Building a superpotential for a Cornell potential with a softened coupling for bottomonium, one function at a time

In the continuum in three dimensions, H = −0.2∇² + V(r), in GeV and GeV⁻¹, for two quarks of mass 5, with V(r) = −0.6(1 − e^(−4r))/r + 0.16r. Bound the lowest level E with ℓ = 2 and with ℓ = 4 by factorizing H. Errors are relative to the kinetic energy.

Bounds are rounded outwards (lower ones down, upper ones up). Errors come from the printed numbers, unless stated otherwise.

For ℓ = 2 and any φ(r), let A = d/dr − 3/r + φ. On reduced radial functions H = 0.2A†A + L, where L = V + 0.2(φ′ + 6φ/r − φ²), so E ≥ inf L (Barta), as A†A ≥ 0. If the solution of Au = 0 has a finite norm and energy, it gives the upper bound ⟨L⟩. Maximizing inf L is a convex problem. Of 32 candidate terms, each step adds the one that does best and can be rounded and proved in interval arithmetic, with near ties going to the shorter formula. A few of the others, picked by rank, are compared with it, using unrounded and uncertified optima. The tables give each step's bounds, L at a few radii, and the time to round and prove the lower bound. Errors are measured from the middle of the node count's interval.

1. Alone, √(0.5 + r) leaves an error of 2.5%. Using √r instead would make it 1.8 times as large, and using r/√(0.25 + r²) instead would make it 5.7 times as large. With φ = 0.73√(0.5 + r), L = −0.6/r − 0.05329 + 0.05342r + 0.876√(0.5 + r)/r + 0.073/√(0.5 + r) + 0.6e^(−4r)/r ≥ 0.4893, tightest at r ≈ 2.5. Here u = r³ exp(−73(0.5 + r)^(3/2)/150).
2. Adding r/√(100 + r²) removes 96% of the error. That gain would be 94% as large with r/(100 + r²), 90% with √(10 + r) and under 1% with 1/r. With φ = 0.62√(0.5 + r) + 0.784r/√(100 + r²), L = −0.6/r − 0.03844 + 0.08312r + 0.744√(0.5 + r)/r + 0.062/√(0.5 + r) − 0.194432r√(0.5 + r)/√(100 + r²) + 1.0976/√(100 + r²) − 0.1229312r²/(100 + r²) − 0.1568r²/(100 + r²)^(3/2) + 0.6e^(−4r)/r ≥ 0.49721, tightest at r ≈ 1.6 and 3.1. Here u = r³ exp(−31(0.5 + r)^(3/2)/75 − 0.784√(100 + r²)).
3. Adding r e^(−0.25r²) removes 42% of the error. That gain would be 41% as large with r/(100 + r²), 1.4% with √(5 + r) and under 1% with 1/r. With φ = 0.606√(0.5 + r) + 0.868r/√(100 + r²) + 0.0075r e^(−0.25r²), φ′ = 0.303/√(0.5 + r) + 86.8/(100 + r²)^(3/2) + 0.00375(2 − r²)e^(−0.25r²) and L ≥ 0.49735, tightest at r ≈ 2.7.

A validated node count gives 0.49754505 < E < 0.49754506, with a kinetic energy near 0.335.
step | lower | error | upper | error | L(0.9) | L(1.8) | L(2.5) | L(3.4) | L(5) | time
1 | 0.4893 | 2.5% | 0.49780 | 0.076% | 0.5597 | 0.4960 | 0.4893 | 0.4976 | 0.5358 | 20 ms
2 | 0.49721 | 0.10% | 0.4975480 | 0.00088% | 0.50603 | 0.49727 | 0.49730 | 0.49727 | 0.49942 | 50 ms
3 | 0.49735 | 0.058% | 0.4975471 | 0.00061% | 0.50366 | 0.49745 | 0.49736 | 0.49740 | 0.49767 | 90 ms

Refitting without one term multiplies the final unrounded error by 950 (√(0.5 + r)), 10 (r/√(100 + r²)) and 1.7 (r e^(−0.25r²)). At step 3 the dual optimum (uncertified), the lowest-energy distribution that these terms can't rule out, puts probabilities 0.212, 0.660 and 0.128 at r ≈ 1.42, 2.67 and 4.26. Its ⟨r⟩ ≈ 2.61 and ⟨V⟩ ≈ 0.162 compare with the true 2.61 and 0.162.

For ℓ = 4, L = V + 0.2(φ′ + 10φ/r − φ²).

1. Alone, √r leaves an error of 2.0%. Using √(1 + r) instead would make it 2.0 times as large, and using r/√(1 + r²) instead would make it 5.2 times as large. With φ = 0.71√r, L = −0.6/r + 1.491/√r + 0.05918r + 0.6e^(−4r)/r ≥ 0.8318, tightest at r ≈ 3.8. Here u = r⁵ exp(−71r^(3/2)/150).
2. Adding r e^(−0.5r) removes 95% of the error. That gain would be 91% as large with r/(4 + r²). With φ = 0.761√r − 0.18r e^(−0.5r), L = −0.6/r + 1.5981/√r + 0.0441758r − 0.396e^(−0.5r) + 0.018r e^(−0.5r) + 0.054792r^(3/2) e^(−0.5r) − 0.00648r²e^(−r) + 0.6e^(−4r)/r ≥ 0.83926, tightest at r ≈ 4.4. Here u = r⁵ exp(−761r^(3/2)/1500 − 0.72e^(−0.5r) − 0.36r e^(−0.5r)).
3. Adding r e^(−0.01r²) removes 53% of the error. That gain would be 83% as large with r e^(−0.2r). With φ = 0.81√r − 0.205r e^(−0.5r) − 0.0244r e^(−0.01r²), φ′ = 0.405/√r + 0.1025(r − 2)e^(−0.5r) + 0.000488(r² − 50)e^(−0.01r²) and L ≥ 0.83945, tightest at r ≈ 2.9 and 4.8.

A validated node count gives 0.839616321 < E < 0.839616322, with a kinetic energy near 0.390.
step | lower | error | upper | error | L(2) | L(2.9) | L(3.8) | L(4.8) | L(6) | time
1 | 0.8318 | 2.0% | 0.83988 | 0.068% | 0.8728 | 0.8403 | 0.8319 | 0.8396 | 0.8638 | 10 ms
2 | 0.83926 | 0.091% | 0.8396191 | 0.00071% | 0.83955 | 0.83948 | 0.83940 | 0.83943 | 0.84265 | 40 ms
3 | 0.83945 | 0.043% | 0.83961674 | 0.00011% | 0.84120 | 0.83946 | 0.83955 | 0.83946 | 0.84010 | 70 ms

At step 3 the dual optimum (uncertified), the lowest-energy distribution that these terms can't rule out, puts probabilities 0.516 and 0.484 at r ≈ 2.96 and 4.78. Its ⟨r⟩ ≈ 3.84 and ⟨V⟩ ≈ 0.449 compare with the true 3.84 and 0.449.

These factorizations alone put the excitation energy between 0.34190 and 0.34227.